The Neumann gap of a polyomino of 20 squares

· · · A B ·
C D · E F G
· H I J K ·
L M N O P ·
Q R · · · ·
S T · · · ·

With ∂ψ/∂n = 0 on the boundary of these 20 unit squares, the continuum −∇² has λ₁ = 0. Bound λ₂. Where does the comparison with a graph lose?

Bounds are rounded outwards (lower ones down, upper ones up). Widths come from the printed bounds.

Let m be the mean of ψ on a square. Over adjacent pairs, Σ(m − m′)² ≤ ∫|∇ψ|², and the variance within the squares is at most ∫|∇ψ|²/π². Adding the variances between and within them gives 1/λ₂ ≤ 1/a + 1/π², where a is the gap of the squares' graph Laplacian.

Dropping BF, FK, MN, NO, OP, QR and ST leaves a tree. Join every pair of squares by its path. By Cauchy–Schwarz, 20/a is at most the largest total length of the paths through one link.

link | smaller side | sizes | each side's summed distances to it | total length
HI | CDHLMQRST | 9, 11 | 18, 25 | 9×11 + 11×18 + 9×25 = 522
IJ | ABEFGJKOP | 9, 11 | 15, 28 | 9×11 + 11×15 + 9×28 = 516
HM | LMQRST | 6, 14 | 9, 39 | 6×14 + 14×9 + 6×39 = 444
EJ | ABEFG | 5, 15 | 6, 43 | 5×15 + 15×6 + 5×43 = 380
LM | LQS | 3, 17 | 3, 56 | 3×17 + 17×3 + 3×56 = 270
LQ | QS | 2, 18 | 1, 73 | 2×18 + 18×1 + 2×73 = 200
AE | AB | 2, 18 | 1, 61 | 2×18 + 18×1 + 2×61 = 176
EF | FG | 2, 18 | 1, 61 | 2×18 + 18×1 + 2×61 = 176
MR | RT | 2, 18 | 1, 59 | 2×18 + 18×1 + 2×59 = 172
DH | CD | 2, 18 | 1, 51 | 2×18 + 18×1 + 2×51 = 156
JK | KP | 2, 18 | 1, 51 | 2×18 + 18×1 + 2×51 = 156
QS | S | 1, 19 | 0, 91 | 19 + 91 = 110
AB | B | 1, 19 | 0, 79 | 19 + 79 = 98
FG | G | 1, 19 | 0, 79 | 19 + 79 = 98
RT | T | 1, 19 | 0, 77 | 19 + 77 = 96
CD | C | 1, 19 | 0, 69 | 19 + 69 = 88
KP | P | 1, 19 | 0, 69 | 19 + 69 = 88
JO | O | 1, 19 | 0, 53 | 19 + 53 = 72
IN | N | 1, 19 | 0, 51 | 19 + 51 = 70

So a ≥ 10/261 and λ₂ ≥ 0.0381. The full Laplacian has the diagonal (2, 2, 1, 2, 3, 4, 1, 3, 3, 4, 3, 2, 4, 3, 3, 2, 3, 3, 2, 2). With 0.125 taken off it, the pivots are 1.88, 1.34, 0.875, 0.732, 2.13, 2.21, 0.423, 1.51, 2.21, 2.55, 0.920, 1.88, 2.41, 1.43, 0.404, −11.0, 2.23, 1.84, 1.27, 0.0076. Only P's is negative, so a > 0.125 and λ₂ ≥ 0.123. From above, try a bilinear ψ with these corner values:

  ·   ·   · −22 −22 −22   ·
 10   9   9 −19 −20 −22 −22
 10   9   6  −9 −16 −19 −22
 18  13   6  −3 −11 −14   ·
 19  18  11  −2  −9 −12   ·
 23  22  22   ·   ·   ·   ·
 24  24  24   ·   ·   ·   ·

Summed from A to T, ∫|∇ψ|² = (40 + 16 + 6 + 36 + 426 + 112 + 36 + 190 + 954 + 520 + 204 + 124 + 444 + 796 + 352 + 78 + 102 + 460 + 16 + 24)/6 = 2468/3, ∫ψ² = (15520 + 16648 + 3252 + 2466 + 9420 + 13396 + 16272 + 2692 + 468 + 3682 + 8202 + 10462 + 5406 + 718 + 1582 + 4800 + 15180 + 12208 + 19468 + 19056)/36 = 90449/18 and ∫ψ = 2. Without its mean, ψ gives λ₂ ≤ 0.164. On triangles of diameter h, Crouzeix–Raviart elements with Liu's correction, and conforming linear ones, give these lower and upper bounds:

h | edges | lower | upper | width/upper | time
1 | 134 | 0.135 | 0.165 | 18% | 8 ms
1/2 | 508 | 0.143 | 0.155 | 7.7% | 20 ms
1/4 | 1976 | 0.1466 | 0.1511 | 3.0% | 30 ms
1/8 | 7792 | 0.1478 | 0.1497 | 1.3% | 0.3 s (also bounding λ₃ to λ₆)

Test each step on an accurate normalized trial state, of energy 0.1487 (uncertified). Its Σ(m − m′)² is 0.1261, which is 85% of that energy. Its means carry 98.9% of the norm, and their Rayleigh quotient on the graph is 0.128, against a ≈ 0.126. The largest jumps in m are 0.14 at IJ, 0.13 at MN, 0.13 at NO and 0.11 at HI.